Two-photon Rabi model with a Stark term: lowest level of a sector

A doublet (σz = ±1, σ₊ = σ₋† = |↑⟩⟨↓|) couples to an untruncated oscillator a. In units of a's quantum,
H = a†a + 2.5σz + 0.25σz a†a + 0.2(a² + a†²)(σ₊ + σ₋).
Enclose the lowest energy E among the states that H connects to |0,↑⟩ (no quanta).

Bounds are rounded outwards (lower ones down, upper ones up). Gaps, misses and percentage errors come from the printed numbers.

a²σ₋ annihilates |0,↑⟩, and a†²σ₋ and a†²σ₊ alternately generate |0,↑⟩, |2,↓⟩, |4,↑⟩, |6,↓⟩, |8,↑⟩, …. In this chain d(n) = ⟨n|H|n⟩ and β(n) = ⟨n−1|H|n⟩², counting sites from 0.
|4j,↑⟩: d(2j) = 4j + 2.5 + 0.25(4j) = 5j + 2.5, β(2j) = 0.04(4j)(4j−1).
|4j+2,↓⟩: d(2j+1) = (4j+2) − 2.5 − 0.25(4j+2) = 3j − 1, β(2j+1) = 0.04(4j+2)(4j+1).
Thus d = 2.5, −1, 7.5, 2, 12.5, 5, 17.5, 8, … and β = 0, 0.08, 0.48, 1.2, 2.24, 3.6, 5.28, 7.28, ….

For any weight q > 0, a link can lower the energy by at most qψ(n)² + (β/q)ψ(n−1)², by a completed square. So H ≥ diag R, with R(n) = d(n) − q(n) − β(n+1)/q(n+1) and q(0) = 0. The weights q(2j) = 0.625(4j) and q(2j+1) = 0.064(4j+2) give
R(2j) = 5j + 2.5 − 0.625(4j) − 0.625(4j+1) = 1.875,
R(2j+1) = 3j − 1 − 0.064(4j+2) − 0.064(4j+3) = 2.488j − 1.32.
So R = 1.875, −1.32, 1.875, 1.168, 1.875, … and E ≥ R(1) = −1.32.

Now keep sites 0 to 3 exact. For the tail, q(2j) = 4j and q(2j+1) = 0.4(4j+2) give
R(2j) = 5j + 2.5 − 4j − 0.1(4j+1) = 0.6j + 2.4,
R(2j+1) = 3j − 1 − 0.4(4j+2) − 0.04(4j+3) = 1.24j − 1.92.
Beyond site 3, R(n) ≥ R(5) = 0.56 ≥ x = −1.0813, so there the pivots of H − x, eliminated inwards by p(n) = d(n) − x − β(n+1)/p(n+1), are at least q(n). From q(4) = 8, rounding down:
p(3): 3.0813 − 2.24/8 → 2.8013
p(2): 8.5813 − 1.2/2.8013 → 8.1529
p(1): 0.0813 − 0.48/8.1529 → 0.0224
p(0): 3.5813 − 0.08/0.0224 → 0.0098
All are positive, so E ≥ −1.0813. The state ψ = (16, −200, 17, −6) has Σψ² = 40581 and Σdψ² = 640 − 40000 + 2167.5 + 72 = −37120.5, and the links subtract 2(3200√0.08 + 3400√0.48 + 102√1.2) ≥ 6744.8, so ⟨H⟩ ≤ (−37120.5 − 6744.8)/40581 ≤ −1.0809.

The coupling lowers the level by S = d(1) − E ≈ 0.0811. Each row is a separate certificate, whose pivots keep more digits than the worked ones.
last site kept | lower (pivots) | upper (chain cut there) | gap/S | time
1 | −1.15 | −1.02 | 1.6 | 3 ms
2 | −1.0818 | −1.0783 | 0.043 | 3 ms
3 | −1.08122 | −1.08093 | 0.0036 | 3 ms
4 | −1.081106 | −1.081093 | 1.6e-4 | 4 ms
5 | −1.08110216 | −1.08110153 | 7.8e-6 | 3 ms
6 | −1.081101954 | −1.081101922 | 3.9e-7 | 3 ms

The bound −1.32 misses by 295% of S, of which 19% is ⟨R⟩ − R(1) and 81% the dropped squares. Uncertified, ⟨a†a⟩ ≈ 2.01 and ⟨σz⟩ ≈ −0.973.

Second-order perturbation theory about site 1 gives −1 − 0.08/3.5 − 0.48/8.5 ≈ −1.0793, which is too high by 2.2% of S. Without the even links (rotating-wave approximation) the lowest level is in the pair |0,↑⟩, |2,↓⟩, at 0.75 − √(1.75² + 0.08) ≈ −1.0227, which is too high by 72% of S.

With the couplings scaled by λ, new round weights, and the miss and S taken from each row's upper bound:
λ | bound from the least R | E | its miss/S
0.25 | −1.02000 | [−1.00497, −1.00496] | 303%
0.5 | −1.0800 | [−1.0200, −1.0199] | 302%
1.5 | −1.732 | [−1.189, −1.188] | 289%
2 | −2.390 | [−1.359, −1.358] | 288%